Delsarte–Yudin bounds for 11 particles on the sphere S² with the dome-shaped repulsion max(0, 1 − (r/1.1)²)²

N = 11 classical particles lie on the unit sphere in ℝ³, and r is the chord between two. The energy E sums max(0, 1 − (r/1.1)²)² over all 55 pairs, and E₀ is its minimum. Particles may coincide.

Bounds are rounded outwards (lower ones down, upper ones up) after allowing for numerical error, which can move even a round value. Gaps and the slack on the trial come from the printed bounds.

Write max(0, 1 − (r/1.1)²)² as f(t), with t = x·y = 1 − r²/2. The zonal polynomials of S² are P₁ = t, P₂ = (3t² − 1)/2, P₃ = (5t³ − 3t)/2, P₄ = (35t⁴ − 30t² + 3)/8, P₅ = (63t⁵ − 70t³ + 15t)/8, … By the addition theorem, each structure factor S_k = 1 + (2/11) Σ_pairs P_k(t) is a sum of squares. For h = Σ c_k P_k,
E = 60.5 c₀ − 5.5 h(1) + Σ_pairs (f − h) + 5.5 Σ_(k≥1) c_k S_k,
so E₀ ≥ 60.5 c₀ − 5.5 h(1) if h ≤ f and c₁, c₂, … ≥ 0. Numerically f = 0.101 + 0.257 P₁ + 0.303 P₂ + 0.240 P₃ + 0.122 P₄ + 0.0190 P₅ − 0.0282 P₆ − 0.0245 P₇ − 0.00154 P₈ + … The negative P₆ term rules out h = f.

Linear programs find h, and interval arithmetic proves h ≤ f. The dual optimum (uncertified) gives a particle w partners at each contact point t, and its first negative S_k shows the least degree worth trying next. Up to degree 3 nothing beats h = 0 noticeably.
degree | t (w) with w ≥ 0.01 | f(t) | lower bound | next S_k ≤ −0.002 (k ≤ 30) | seconds
4 | −1 (0.81), −0.489 (4.4), 0.409 (4.8) | 0, 0, 0.001 | 0.014 | S₇ = −0.66 | 0.06
7 | −0.972 (0.95), −0.475 (4.3), 0.411 (4.8) | 0, 0, 0.001 | 0.017 | S₈ = −0.62 | 0.07
9 | −0.993 (0.75), −0.648 (1.4), −0.418 (3.2), 0.413 (4.7) | 0, 0, 0, 0.001 | 0.023 | S₁₄ = −0.20 | 0.06
14 | −1 (0.55), −0.966 (0.21), −0.643 (1.4), −0.417 (3.1), 0.413 (4.7) | 0, 0, 0, 0, 0.001 | 0.023 | – | 0.08

The best of 300 descents has, numerically, the point group C5v and 3 kinds of site (5 + 5 + 1). Its pairs lie at t = −0.997 (×5), −0.492 (×5), −0.481 (×5), −0.453 (×10), −0.371 (×5), 0.426 (×5), 0.428 (×10), 0.434 (×5), 0.476 (×5), where f = 0, 0, 0, 0, 0, 0.002613, 0.002949, 0.004235, 0.01799 (at the unrounded t). Its S_k start 0.041, 0.062, 0.086, 0.13, 0.25, 4.7, 0.036, 0.055. Its verified energy gives 0.023 ≤ E₀ ≤ 0.154. Relative to the upper bound, the gap is 91% at degree 4, 89% at 7, 85% at 9 and 85% at 14.

A short certificate is exactly
h = 0.01609 + 0.0459 P₁ + 0.0563 P₂ + 0.0416 P₃ + 0.0151 P₄,
with h ≤ f proved on 14 subintervals. It has h(1) = 0.17499 against f(1) = 1, so E₀ ≥ 0.011. Its slack on the trial is 0.143. From unrounded values, the S_k supply 41.9% of that, including S₁ (7.2%), S₂ (13.4%), S₃ (13.8%) and S₄ (7.5%). The table shares out the rest, assigning the trial's pairs to the nearest local minimum of f − h.
t | P₁, P₂, P₃, P₄ | f | h | pairs | share of slack
−1 | −1, 1, −1, 1 | 0 | −0.00001 | 5 | 0.3%
−0.489 | −0.489, −0.141, 0.441, −0.272 | 0 | −0.00006 | 25 | 2.9%
0.409 | 0.409, −0.249, −0.442, −0.13 | 0.00054 | 0.00047 | 25 | 54.9%

The same h gives E₀ ≥ 0.008045N² − 0.087495N for every N.
N | lower | upper
9 | −0.136 | 0.001
10 | −0.0705 | 0.0039
11 | 0.011 | 0.154
12 | 0.108 | 0.224
13 | 0.222 | 1.124
A negative bound says less than E₀ ≥ 0, which holds as f ≥ 0.